Laser alignment of thietane 1,1-dioxide at 30 GW/cm²

Treat thietane 1,1-dioxide (SMILES O=S1(=O)CCC1), in one puckered conformation, as a rigid rotor with polarizabilities 10.18, 8.63 and 8.78 Å³ along its principal axes of inertia a, b and c (B3LYP/def2-SVPD), in a linearly polarized, nonresonant laser. With no angular momentum about the polarization, a state is a function of the polarization's direction n = (x, y, z) in that frame. In GHz, with L = −i n×∇ on the unit sphere, rounded rotational constants, a coupling of 0.3163 per Å³·GW/cm² and an isotropic shift dropped,

H = 4.87 L_x² + 2.77 L_y² + 2.62 L_z² − 14.7x² − 1.4z².

Ignoring nuclear spin, bound the ground level E, the distance δ to the lowest level that is odd under n → −n, and the alignment ⟨x²⟩. All claims are about this model, not about experiment.

Bounds, including derived ones, are rounded outwards (lower ones down, upper ones up). Percentages come from the printed numbers.

Write X = x², Y = y² and Z = z², so that X + Y + Z = 1. Since ‖(iL_x − w·yz)ψ‖² ≥ 0, L_x² ≥ w(Z − Y) − w²YZ for any real w, and cyclically for the other axes. The choices w = (0.106, 1.53, −1.637) give

4.87 L_x² ≥ 0.51622(Z − Y) − 0.05471932YZ,
2.77 L_y² ≥ 4.2381(X − Z) − 6.484293ZX,
2.62 L_z² ≥ −4.28894(Y − X) − 7.02099478XY,

so H ≥ U ≈ −6.173X − 4.8052Y − 5.1219Z − 0.0547YZ − 6.4843ZX − 7.021XY. A quadratic on a triangle is lowest at a corner, or at a stationary point of an edge or of the inside. The corners give −6.1730, −4.8052 and −5.1219, and the stationary points −7.3111 at (0.581, 0, 0.419), −7.3109 at (0.597, 0.403, 0) and −7.3129 at (0.588, 0.197, 0.214). Hence E ≥ −7.313, where the potential alone gives −14.7.

The table shows what each square is worth, with the other w's optimized again. If the w's add to zero, U is the local energy of the exponential of a quadratic form, as in Barta's method. Slack is the distance to the best upper bound below, −6.575731699, relative to the zero-point energy 8.12.

choice | bound | slack
all three free | −7.313 | 9.1%
sum zero: (0.106, 1.53, −1.636) | −7.314 | 9.1%
without 4.87 L_x² | −7.324 | 9.2%
without 2.77 L_y² | −8.92 | 29%
without 2.62 L_z² | −8.89 | 29%

Here the third free parameter gains almost nothing over Barta's form.

From above, a constant has energy −16.1/3, so E ≤ −5.366, too high by 15% of the zero-point energy. To converge, keep the spherical harmonics of one parity up to degree J (Ritz's upper bound), and among the rest replace the potential by −14.7. That lowers H and leaves only degree J + 2 coupled, while higher degrees lie above 2.62(J + 4)(J + 5) − 14.7.

J (even, odd) | E | odd level | δ | time
0, 1 | [−7.4, −5.3] | [−4.33, −3.70] | [0.9, 3.7] | 10 ms
2, 3 | [−6.579, −6.557] | [−4.1838, −4.1808] | [2.373, 2.399] | 10 ms
4, 5 | [−6.575735, −6.575691] | [−4.1835028, −4.1834996] | [2.39218, 2.39224] | 20 ms
6, 7 | [−6.575731725, −6.575731699] | [−4.1835026284, −4.1835026267] | [2.39222, 2.39223] | 20 ms

This passes the three squares at J = 2. Without the laser δ would be 5.39, so it is now 0.44 of that. E is concave in the coefficient 14.7 of −x², with slope −⟨x²⟩. It is at least −6.52486 at 14.6 and −6.62674 at 14.8, and at most −6.57573 midway. So (−6.52486 + 6.57573)/0.1 ≤ ⟨x²⟩ ≤ (−6.57573 + 6.62674)/0.1, and the a axis of thietane 1,1-dioxide has 0.5087 ≤ ⟨x²⟩ ≤ 0.5101. The last Ritz state has means (0.509, 0.24, 0.25) for (X, Y, Z), uncertified.

Gaps and ratios use the printed bounds unless stated. Intermediate decimals and uncertified values are each rounded from full precision.